The one-electron bond of charges 0.75 and 0.375, over all distances

In atomic units and in the continuum, h = −∇²/2 − 0.75/r₁ − 0.375/r₂ has the ground-state energy ε when its centres are fixed R apart. Bound E, the least value of ε + 0.28125/R.

Final and intermediate bounds are rounded outwards (lower ones down, upper ones up), with their coefficients and those of P rounded in the safe direction. The gap comes from the printed bounds.

1. Local energies at a few distances. Put ξ = (r₁ + r₂)/R, η = (r₂ − r₁)/R, x = (1 − η)/2 and ψ = (ξ + c)^σ·e^(βη − pξ)P(x), with σ = (9/8)R/(2p) − 1. Then hψ/ψ + 2p²/R² = (GP/P − f)/(2r₁r₂), where y = 1/(ξ + c),
f = σ[2pc + σ + 1 − 2(p(c² − 1) + cσ)y + (σ − 1)(c² − 1)y²] and GP = x(1 − x)(4(p² − β²)P + 4βP′ − P″) + (1 − 2x)((2β − (3/8)R)P − P′).
By Barta's inequality, P > 0 and GP ≥ P·max f prove that h is at least −2p²/R². P comes from the power series, and a polynomial is nonnegative on [0, 1] if its coefficients' running sums are.
R = 1.3, p = 0.668: σ = 1.4625/1.336 − 1 ≈ 0.094686, and c = 0.95 gives f ≤ 0.2239 − 0.0047y + 0.0084y² ≤ 0.2239 for 0 < y ≤ 1/1.95. With β = 0.2, P = 1 − 0.312x + 0.256x² − 0.008x³ has GP − 0.2239P = 0.0006 − 0.0005472x + 0.001018048x² + 0.445432128x³ − 0.411172544x⁴ + 0.012999168x⁵ ≥ 0. So R²ε ≥ −0.892448.
R = 1.7, p = 0.839: σ = 1.9125/1.678 − 1 ≈ 0.13975, and c = 0.94 gives f ≤ 0.3798 − 0.0094y + 0.0140y² ≤ 0.3798 for 0 < y ≤ 1/1.94. With β = 0.3, P = 1 − 0.4173x + 0.3423x² − 0.031x³ + 0.0374x⁴ has GP − 0.3798P = 0.00026329x + 0.0004997768x² + 0.0004263664x³ + 0.1044811428x⁴ − 0.0087462144x⁵ − 0.0918425816x⁶ ≥ 0. So R²ε ≥ −1.407842.
R = 2.5, p = 1.18: σ = 2.8125/2.36 − 1 ≈ 0.19174, and c = 0.9 gives f ≤ 0.636 + 0.020y + 0.030y² ≤ 0.655 for 0 < y ≤ 1/1.9. With β = 0.5, P = 1 − 0.6x + 0.6x² − 0.05x³ + 0.13x⁴ has GP − 0.655P = 0.0075 + 0.0001x + 0.05814x² + 0.058145x³ + 0.898985x⁴ − 0.233722x⁵ − 0.594048x⁶ ≥ 0. So R²ε ≥ −2.7848.
R = 3.5, p = 1.57: σ = 3.9375/3.14 − 1 ≈ 0.25398, and c = 0.9 gives f ≤ 1.037 + 0.036y + 0.037y² ≤ 1.067 for 0 < y ≤ 1/1.9. With β = 0.8, P = 1 − 0.78x + 0.81x² − 0.07x³ + 0.28x⁴ has GP − 1.067P = 0.0005 + 0.03661x − 0.006183x² + 0.019179x³ + 3.254342x⁴ − 1.19014x⁵ − 2.043888x⁶ ≥ 0. So R²ε ≥ −4.9298.
R = 5.2, p = 2.21: σ = 5.85/4.42 − 1 ≈ 0.32353, and c = 0.9 gives f ≤ 1.716 + 0.084y + 0.042y² ≤ 1.772 for 0 < y ≤ 1/1.9. With β = 1.4, P = 1 − 0.93x + 0.94x² − 0.05x³ + 0.52x⁴ + 0.43x⁵ has GP − 1.772P = 0.008 + 0.02586x − 0.033732x² + 0.032368x³ + 0.164124x⁴ + 18.678488x⁵ − 13.823676x⁶ − 5.029452x⁷ ≥ 0. So R²ε ≥ −9.7682.
R = 7.6, p = 3.11: σ = 8.55/6.22 − 1 ≈ 0.37460, and c = 0.9 gives f ≤ 2.612 + 0.191y + 0.045y² ≤ 2.725 for 0 < y ≤ 1/1.9. With β = 2.3, P = 1 − 0.98x + x² + 0.13x³ + 1.11x⁴ + 1.7x⁵ + 2.78x⁶ has GP − 2.725P = 0.005 + 0.0079x − 0.005232x² + 0.067482x³ + 0.173042x⁴ − 0.092668x⁵ + 193.697256x⁶ − 144.255328x⁷ − 48.728952x⁸ ≥ 0. So R²ε ≥ −19.3442.

2. Between them. R²ε is concave, since in units of R the operator R²h is linear in R. So it lies above its chords, and for U = ε + 0.28125/R:
R ≤ 0.97: the united atom gives R²ε ≥ −81R²/128, and U ≥ −0.3429.
0.97 to 1.3: R²ε ≥ 0.2777 − 0.9002R, so U ≥ 0.2777/R² − 0.61895/R ≥ −0.3430, with the minimum at R = 0.97.
1.3 to 1.7: R²ε ≥ 0.7826 − 1.2885R, so U ≥ 0.7826/R² − 1.00725/R ≥ −0.3241, with the minimum at R ≈ 1.55.
1.7 to 2.5: R²ε ≥ 1.5181 − 1.7212R, so U ≥ 1.5181/R² − 1.43995/R ≥ −0.3415, with the minimum at R ≈ 2.11.
2.5 to 3.5: R²ε ≥ 2.5777 − 2.145R, so U ≥ 2.5777/R² − 1.86375/R ≥ −0.3369, with the minimum at R ≈ 2.77.
3.5 to 5.2: R²ε ≥ 5.0319 − 2.8462R, so U ≥ 5.0319/R² − 2.56495/R ≥ −0.3269, with the minimum at R ≈ 3.92.
5.2 to 7.6: R²ε ≥ 10.9798 − 3.99R, so U ≥ 10.9798/R² − 3.70875/R ≥ −0.3132, with the minimum at R ≈ 5.92.
R ≥ 7.6: ε rises with R (Lieb and Simon), so U ≥ −19.3442/7.6² ≥ −0.3350.
The least of these gives E ≥ −0.343.

3. A trial state at R = 2.1. Take e^(−0.95ξ)Y with Y = 1 + 0.5η + 0.25η². The volume element is (ξ² − η²)dξ dη. So for charges Z₁ and Z₂ and a decay rate w in ξ, ⟨h⟩ = 2⟨w²(ξ² − 1) + (1 − η²)Y′²/Y² − R(Z₁ + Z₂)ξ − R(Z₁ − Z₂)η⟩/(R²⟨ξ² − η²⟩), with separate averages over ξ and η. The weight e^(−1.9ξ) on ξ > 1 gives ⟨ξ⟩ = 29/19 and ⟨ξ²⟩ = 941/361. Also
Y² = 1 + η + 0.75η² + 0.25η³ + 0.0625η⁴ and (1 − η²)Y′² = 0.25 + 0.5η − 0.5η³ − 0.25η⁴.
The weight Y² has mean 1.2625 on |η| < 1, and gives ⟨η⟩ = 92/303, ⟨η²⟩ = 827/2121 and ⟨(1 − η²)Y′²/Y²⟩ = 16/101. So
⟨h⟩ ≈ 2(0.95²·1.6066 + 0.15842 − 2.3625·1.5263 − 0.7875·0.30363)/(2.1²(2.6066 − 0.38991)), and ⟨h⟩ ≤ −0.4575. Hence E ≤ −0.4575 + 0.28125/2.1 = −453/1400 ≤ −0.3235.

Result: −0.343 ≤ E ≤ −0.3235. The gap is 46.2% of the trial state's bond energy, 0.04225. Numerical separation gives −0.3239 (uncertified), 0.0191 above the lower bound and 0.0004 below the upper. Against the separated limit −0.28125, the bond is worth between 0.04225 and 0.06175. The weakest stretch starts at R = 0.97.